Cluster expansion of a lattice gas on the edge-decorated honeycomb lattice: how to share the energy among clusters

The infinite edge-decorated honeycomb lattice has sites (2,0), (0,2) of type A and (3,0), (1,1), (0,3) of type B, repeated with periods (2,2) and (−2,4), with metric R² = x² + xy + y². Each site has an occupation n = 0 or 1, and H = Σ V nᵢnⱼ + Σ W nᵢnⱼnₖ − Σ μ nᵢ, counting each pair once, with couplings labelled by symmetry class. W acts on every image of the triangle (2,0), (3,0), (1,1) (6/5 per site).

class | R² | example | pairs per site
1 | 1 | (2,0) to (1,1), A–B | 6/5
2 | 3 | (3,0) to (1,1), B–B | 6/5

Bound the ground-state energy per site, E₀, for (V₁, V₂, W, μ) = (6, 1, −1, 6), (4, 3, 2, 18) and (4, 1, 1, 4).

With spatial averages θ = ⟨n⟩, P = ⟨nᵢnⱼ⟩ and T = ⟨nᵢnⱼnₖ⟩, the energy per site is E = (6/5)V₁P₁ + (6/5)V₂P₂ + (6/5)WT − (2/5)μθ_A − (3/5)μθ_B. If a cluster's energy ε averages to E over its symmetry images, then E₀ ≥ min ε. Equal shares divide each coefficient by the number of such terms in the cluster. Optimized shares, from a linear program, move weight between terms that are congruent under the lattice's symmetries. Consistent marginals also allow differences of congruent products that are not in H, which average to zero too. Every bound is checked exactly on all states. The clusters need not be nested, and a site's letter also stands for its value.

sites | cluster | terms in θ_A, θ_B, P₁, P₂, T | states up to symmetry
4 | a (2,−1), b (2,0), c (3,0), d (1,1) | 1, 3, 3, 3, 3 | 8
5 | a (2,−1), b (2,0), c (3,0), d (1,1), e (0,2) | 2, 3, 4, 3, 3 | 24
7 | a (2,−1), b (2,0), c (3,0), d (1,1), e (−1,2), f (0,2), g (0,3) | 2, 5, 6, 6, 6 | 48
10 | a (3,−3), b (1,−2), c (2,−1), d (5,−1), e (2,0), f (3,0), g (1,1), k (4,1), l (−1,2), m (0,3) | 1, 9, 3, 12, 3 | 208
12 | a (3,−3), b (1,−2), c (2,−2), d (2,−1), e (5,−1), f (3,0), g (4,0), k (1,1), l (4,1), m (−1,2), o (0,2), p (0,3) | 3, 9, 9, 12, 9 | 752

The 4-site cluster can be checked by hand. The table below lists its states up to symmetry, with their sums of the terms in θ_A, θ_B, P₁, P₂, T, and their energies.
For (6, 1, −1, 6), equal shares for (θ_A, θ_B, P₁, P₂, T) are (−12/5, −6/5, 12/5, 2/5, −2/5), which gives ε₁ ≥ −12/5.
For (4, 3, 2, 18), equal shares are (−36/5, −18/5, 8/5, 6/5, 4/5), which gives ε₂ ≥ −46/5.
For (4, 1, 1, 4), equal shares are (−8/5, −4/5, 8/5, 2/5, 2/5), which gives ε₃ ≥ −8/5.

abcd | sums of its terms | 5ε₁ | 5ε₂ | 5ε₃
0000 | 0, 0, 0, 0, 0 | 0 | 0 | 0
0001 | 0, 1, 0, 0, 0 | −6 | −18 | −4
0011 | 0, 2, 0, 1, 0 | −10 | −30 | −6
0100 | 1, 0, 0, 0, 0 | −12 | −36 | −8
0101 | 1, 1, 1, 0, 0 | −6 | −46 | −4
0111 | 1, 2, 2, 1, 1 | 0 | −46 | 4
1011 | 0, 3, 0, 3, 0 | −12 | −36 | −6
1111 | 1, 3, 3, 3, 3 | 6 | −36 | 16

For (6, 1, −1, 6), take vacancies on type A and particles on type B. Its moments (θ_A, θ_B, P₁, P₂, T) are (0, 1, 0, 1, 0), so E₀ ≤ −12/5. The table gives a lowest state of each cluster under equal shares, and its lower bounds. Gaps, in brackets, are relative to the ordering energy (a uniformly random configuration’s energy minus this one’s), −21/20 + 12/5 = 27/20. Consistent marginals gain nothing over optimized shares on these clusters. An entry “same” repeats the bound to its left.

sites | lowest state | equal | optimized
4 | 0100 | −12/5 | same
5 | 10101 | −16/5 (59%) | −12/5
7 | 1010101 | −62/25 (5.9%) | −12/5
10 | 1101100111 | −9/2 (156%) | −12/5
12 | 001000110101 | −5/2 (7.4%) | −12/5

So E₀ = −12/5. On 5 sites equal shares pick 10101, which, averaged over the cluster's symmetries, gives ⟨b⟩ = 0 but ⟨e⟩ = 1, although these are congruent.

For (4, 3, 2, 18), take vacancies only where x ≡ 1 mod 2 (5-site cell). Its moments are (1, 1/3, 1/3, 0, 0), so E₀ ≤ −46/5. Gaps, in brackets, are relative to the ordering energy, −33/5 + 46/5 = 13/5. Consistent marginals gain nothing over optimized shares on these clusters.

sites | lowest state | equal | optimized
4 | 0101 | −46/5 | same
5 | 11101 | −10 (31%) | −46/5
7 | 1110111 | −266/25 (55%) | −46/5
10 | 1101100111 | −27/2 (165%) | −46/5
12 | 011110101111 | −19/2 (12%) | −46/5

So E₀ = −46/5. On 5 sites equal shares pick 11101, which gives ⟨a⟩ = 1 but ⟨d⟩ = 0.

For (4, 1, 1, 4), take particles on type A and vacancies on type B. Its moments are (1, 0, 0, 0, 0), so E₀ ≤ −8/5. Gaps, in brackets, are relative to the ordering energy, −7/20 + 8/5 = 5/4. Consistent marginals gain nothing over optimized shares on these clusters.

sites | lowest state | equal | optimized
4 | 0100 | −8/5 | same
5 | 10101 | −2 (32%) | −8/5
7 | 0100010 | −8/5 | same
10 | 1101100111 | −29/10 (104%) | −8/5
12 | 001000100010 | −8/5 | same

So E₀ = −8/5.

The linear programs for the two largest clusters took 0.09 s on 10 sites and 0.2 s on 12 sites.